Seven neutrons in the 0k17/2 shell with a schematic force: bounds on the lowest I = 35/2 level

Seven neutrons occupy one j = 17/2 orbit, a finite basis of 18 states. In MeV,
H = −n₀ − 2 n₂ + 3 n₄ − 2 n₆ − n₈ − 2 n₁₀ + 2 n₁₂ + 2 n₁₄ + 3 n₁₆,
where n_J counts the pairs of angular momentum J = 0, 2, …, 16. Bound E, the lowest of the 46 levels with total spin I = 35/2.

Bounds are rounded outwards (lower ones down, upper ones up), and the certificate's collected terms down. Gaps and percentages come from the printed numbers.

⟨H⟩ depends only on the mean n_J ≥ 0, so minimizing it under any conditions that every state obeys bounds E from below. There are 7·6/2 = 21 pairs, so E ≥ 21·(−2) = −42. Written as a sum over pairs, I² fixes X = 6 n₂ + 20 n₄ + 42 n₆ + 72 n₈ + 110 n₁₀ + 156 n₁₂ + 210 n₁₄ + 272 n₁₆ at I(I + 1) + 7·5·j(j + 1) = 1295/4 + 11305/4 = 3150. These sum rules give −16.08, at n₁₀ = 427/27 and n₁₆ = 140/27.

The square of the rank-k multipole operator (k = 2, …, 17) can't be negative. Recoupled into pairs, it is G_k = 7 + 2 Σ R_k(J) n_J ≥ 0, with R_k(J) = −18{17/2 17/2 J; 17/2 17/2 k} (a 6j symbol). With v particles unpaired (the seniority), the quasi-spin Casimir gives n₀ = (7 − v)(13 − v)/36. The levels divide into 1 with v = 3, 12 with v = 5 and 33 with v = 7, so n₀ ≤ 10/9.

Of these 17 inequalities the minimum violates six. Each step imposes the violated one that raises the bound most. Only the closest runners-up are named, and bounds come from the unrounded minima.
1. G₁₃ ≈ 7 − 2 n₀ + 0.9582 n₂ − 0.6115 n₄ + 0.2747 n₆ + 0.2067 n₈ − 0.6965 n₁₀ − 0.2793 n₁₂ − 0.0258 n₁₄ − 0.0005 n₁₆ is −4.02 there. Imposing G₁₃ ≥ 0 gives E ≥ −9.94, at n₂ ≈ 1.91, n₁₀ ≈ 12.68 and n₁₆ ≈ 6.41. In its place, G₅ (which was −9.2) would give −10.67, G₂ (which was −2.0) would give −14.08 and G₁₄ (which was −0.72) would give −14.95.
2. G₅ ≈ 7 − 2 n₀ − 0.983 n₂ + 0.4206 n₄ + 0.8345 n₆ + 0.0042 n₈ − 0.7209 n₁₀ − 0.0181 n₁₂ + 0.707 n₁₄ − 0.9303 n₁₆ is −9.98 there. Imposing G₅ ≥ 0 gives E ≥ −7.57, at n₆ ≈ 2.50, n₁₀ ≈ 10.90, n₁₄ ≈ 3.57 and n₁₆ ≈ 4.03. In its place, G₁₄ (which was −0.59) would give −9.86.
3. G₉ = 7 − (222870 n₀ − 47265 n₂ − 38985 n₄ + 72885 n₆ − 66921 n₈ + 48371 n₁₀ − 43813 n₁₂ + 78416 n₁₄ + 11084 n₁₆)/111435 is −2.28 there. Imposing G₉ ≥ 0 gives E ≥ −6.11, at n₆ ≈ 0.334, n₈ ≈ 2.33, n₁₀ ≈ 10.70, n₁₄ ≈ 4.60 and n₁₆ ≈ 3.04. In its place, G₂ (which was −0.036) would give −7.56.
4. G₂ = 7 + (6460 n₀ + 5749 n₂ + 4195 n₄ + 2050 n₆ − 290 n₈ − 2285 n₁₀ − 3251 n₁₂ − 2360 n₁₄ + 1360 n₁₆)/3230 is −2.65 there. Imposing G₂ ≥ 0 gives E ≥ −5.20, at n₆ ≈ 1.56, n₈ ≈ 1.99, n₁₀ ≈ 9.77, n₁₄ ≈ 3.59 and n₁₆ ≈ 4.09. In its place, G₈ (which was −0.81) would give −5.64.
Now all 17 hold, and G₁₃ is no longer tight. For a certificate, subtract the conditions with rounded multipliers, collect terms, and give all 21 pairs the lowest coefficient:
H ≥ H − 1.062 G₅ − 1.035 G₉ − 0.343 G₂ − 0.02771 (X − 3150)
≥ 70.2065 + 2.5080 n₀ − 2.1719 n₂ + 1.1915 n₄ − 3.5908 n₆ − 3.5904 n₈ − 3.5906 n₁₀ − 2.3653 n₁₂ − 3.5910 n₁₄ − 3.5907 n₁₆
≥ 70.2065 − 21·3.5910 ≥ −5.21. The unrounded certificate, which isn't printed, proves the stronger −5.20.
Leaving out one group at a time, the linear program falls to −13.91 without the odd-rank G_k and to −6.11 without the even-rank G_k, and can spare seniority.

Trial states in this sector bound E from above. The one of seniority 3, with n_J ≈ 1.11, 0.46, 1.19, 1.43, 2.09, 3.02, 3.17, 3.72, 4.79, gives E ≤ 18.72. One of greatest G₂, with n_J ≈ 0.21, 1.27, 1.81, 2.38, 2.14, 1.92, 2.05, 3.03, 6.19, gives E ≤ 20.69. The best I = 35/2 vector in 346 determinants (20 ms), with n_J ≈ 0.01, 0.49, 0.57, 2.07, 2.51, 5.02, 2.41, 3.47, 4.45, gives E ≤ 9.15. The best vector's excess of 14.36 MeV over −5.21 comes from the certificate's terms (multiplier times value in the unrounded state), led by 1.035·3.43 for G₉ (25%), 1.062·3.13 for G₅ (23%), 1.2257·2.41 for n₁₂ (21%), 4.7825·0.568 for n₄ (19%) and 0.343·3.07 for G₂ (7%).

For O of the form a†a†a† (T1) or a†a†a (T2), the three-body terms of O†O + OO† ≥ 0 cancel, which leaves 46 matrix conditions on the n_J, of size ≤ 9. Step 4 violates 21, above all T2 at rank 13/2. That one implies −81 n₀ + 166 n₂ + 22 n₄ + 21 n₆ + 63 n₈ − 38 n₁₀ + 31 n₁₂ − 29 n₁₄ + 15 n₁₆ ≥ 0, where step 4 has −256, and this cut alone gives −2.02. With all 46, a minimum (uncertified) has n_J ≈ 0.00, 0.64, 0.04, 2.00, 2.29, 6.61, 1.60, 3.36, 4.46.
conditions | E ≥ | gap | time
sum rules | −16.08 | 258% | <1 ms
linear program | −5.20 | 147% | 2 ms
+ T1 | −2.15 | 115% | 30 ms
+ T2 | 2.63 | 67% | 90 ms
Gaps to the upper bound are shares of the 9.79 MeV of binding below 18.94, the mean energy of all states. So 2.63 ≤ E ≤ 9.15 MeV, with the lower bound from the T2 row, whose own certificate isn't printed.

Nearby spins have these numbers of levels, two lower bounds and upper bound.
I | levels | linear program | + T1, T2 | E ≤
27/2 | 57 | −8.75 | −0.56 | 6.19
29/2 | 57 | −7.95 | 0.15 | 7.28
31/2 | 52 | −7.09 | 0.92 | 7.07
33/2 | 51 | −6.17 | 1.75 | 7.87
35/2 | 46 | −5.20 | 2.63 | 9.15
37/2 | 44 | −4.18 | 3.57 | 9.52
39/2 | 38 | −3.10 | 4.58 | 11.69
41/2 | 36 | −1.96 | 5.67 | 12.47
A further trial vector, of unrestricted spin, puts the ground state at or below 1.71. Run on all 38 possible spins, listed or not, the linear program leaves I ≤ 45/2 for it, the least bound among the rest being 1.78 at I = 47/2. Adding T1 and T2 leaves I ≤ 31/2, the least bound among the rest being 1.75 at I = 33/2.